Casimir bounds for spins 1/2 and 1 on a 10-site fragment of the square lattice

Sites 1, 2, 3, 8, 9, 10 have spin s = 1; sites 4, 5, 6, 7 have spin s = 1/2. H = Σ J Sᵢ·Sⱼ over 13 bonds:
J = 2 on 4–5, 4–7, 6–7
J = 1 on 1–2, 1–4, 2–5, 3–4, 3–6, 5–8, 6–9, 7–8, 7–10, 9–10
Bound E₀, the lowest of its 11,664 energies, by splitting H into solvable pieces.

Bounds are rounded outwards (lower ones down, upper ones up). Gaps, the slack and its shares come from the printed numbers.

If H is a sum of pieces, E₀ is at least the sum of their lowest eigenvalues. S(A) sums the spins on the sites A, so S(A)² = Σ s(s+1) + 2Σ Sᵢ·Sⱼ. Two such spins of sizes a and b, coupled to c (written a ⊗ b → c), have S(A)·S(B) = [c(c+1) − a(a+1) − b(b+1)]/2. Images are under (1 10)(2 9)(3 8)(4 7)(5 6).

Minimizing each bond, E₀ ≥ −2×1×(1 + 1) − 8×(1/2)×(1 + 1) − 3×2×(1/2)×(1/2 + 1) = −16.5. That would need S₄·S(1,3,5,7) = −2×1 − 2×0.75 = −3.5, below its minimum −2.

A star is a site with some of its neighbours. A linear program shares the couplings among stars:
  S₄·S(1,3,5,7) ≥ −(1/2)×(3 + 1) = −2; likewise S₇·S(4,6,8,10)
  S₅·S(2,4,8) ≥ −(1/2)×(5/2 + 1) = −1.75; likewise S₆·S(3,7,9)
  S₁·S₂ ≥ −1×(1 + 1) = −2; likewise S₉·S₁₀
Pairs in several pieces get their full J: 2×1 = 2 on 4–5, 4–7 (and pairs equivalent by symmetry). So E₀ ≥ −2×2 − 2×1.75 − 2×2 = −11.5. Bicliques such as S(1,5)·S(2,4) gain nothing.

Any state's mean energy bounds E₀ from above. A collinear state with 2, 4, 6, 8, 10 down satisfies every bond and gives −2×1 − 11×0.5 = −7.5. In a coupled state Sᵢ acts as gᵢS(A) (projection theorem), with g = 1 at first. Joining A to B adds the energy K times the product S(A)·S(B), where K = Σ J gᵢgⱼ over the bonds between them:
  Align S(1,5) to 3/2: g = 1/3 for s = 1/2 and 2/3 for s = 1.
  Align S(2,4,8) to 5/2: g = 1/5 for s = 1/2 and 2/5 for s = 1.
  Align S(3,7,9) to 5/2: g = 1/5 for s = 1/2 and 2/5 for s = 1.
  Align S(6,10) to 3/2: g = 1/3 for s = 1/2 and 2/3 for s = 1.
  S(1,5) with S(2,4,8), 3/2 ⊗ 5/2 → 1: product (2 − 3.75 − 8.75)/2 = −5.25, K = 1×(2/5)×(2/3) + 1×(1/5)×(2/3) + 2×1×(1/3)×(2/5) + 2×(1/5)×(1/3) = 0.8, energy −4.2; g scales by (3.75 − 5.25)/2 = −3/4 and 7/4.
  S(1,2,4,5,8) with S(3,7,9), 1 ⊗ 5/2 → 3/2: product (3.75 − 2 − 8.75)/2 = −3.5, K = 1×(7/20)×(2/5) + 2×(1/5)×(7/20) + 1×(1/5)×(7/10) = 0.42, energy −1.47; g scales by (2 − 3.5)/3.75 = −2/5 and 7/5.
  S(1…5,7,8,9) with S(6,10), 3/2 ⊗ 3/2 → 0: product (0 − 3.75 − 3.75)/2 = −3.75, K = 2×1×(1/3)×(14/25) + 2×(7/25)×(1/3) + 1×(7/25)×(2/3) + 1×(14/25)×(2/3) = 1.12, energy −4.2.
So E₀ ≤ −2×4.2 − 1.47 = −9.87, with S = 0.

method | certified E₀ | relative gap to −10.631
13 bonds | ≥ −16.500 | 55%
+ 36 stars | ≥ −11.500 | 8.2%
+ 4 bicliques | ≥ −11.500 | 8.2%
+ mixtures of S(A)², S(B)², S(A)·S(B) (0.7 s) | ≥ −11.500 | 8.2%
SDP, ⟨O†O⟩ ≥ 0 for O linear in the spins (25 moments, <0.1 s) | ≥ −18.298 | 72%
SDP, O quadratic (472 moments, 0.3 s) | ≥ −10.686 | 0.52%
collinear | ≤ −7.500 | 29%
coupled | ≤ −9.870 | 7.2%
diagonalization (blocks ≤ 530, 0.2 s) | −10.632 to −10.631 | 0

Uncertified ⟨Sᵢ·Sⱼ⟩, averaged over images, in the ground state (coupled state in brackets): −1.778 (−1.400) on 1–2, −0.522 (−0.700) on 1–4, −0.569 (−0.700) on 2–5, −0.670 (−0.490) on 3–4, −0.735 (−0.700) on 3–6, −0.362 (−0.350) on 4–5, −0.319 (−0.245) on 4–7. The last split's slack, −10.631 + 11.5 = 0.869, divides among its pieces by how far their means in that state (from unrounded correlations) exceed their minima:
piece | mean | minimum | share with images
S₁·S₂ | −1.778 | −2 | 51%
S₄·S(1,3,5,7) | −1.872 | −2 | 29%
S₅·S(2,4,8) | −1.665 | −1.75 | 20%

Diagonalization finds S = 0 for the ground state. It puts other total spins, led by 1, above −10.340, so at least 0.291 higher.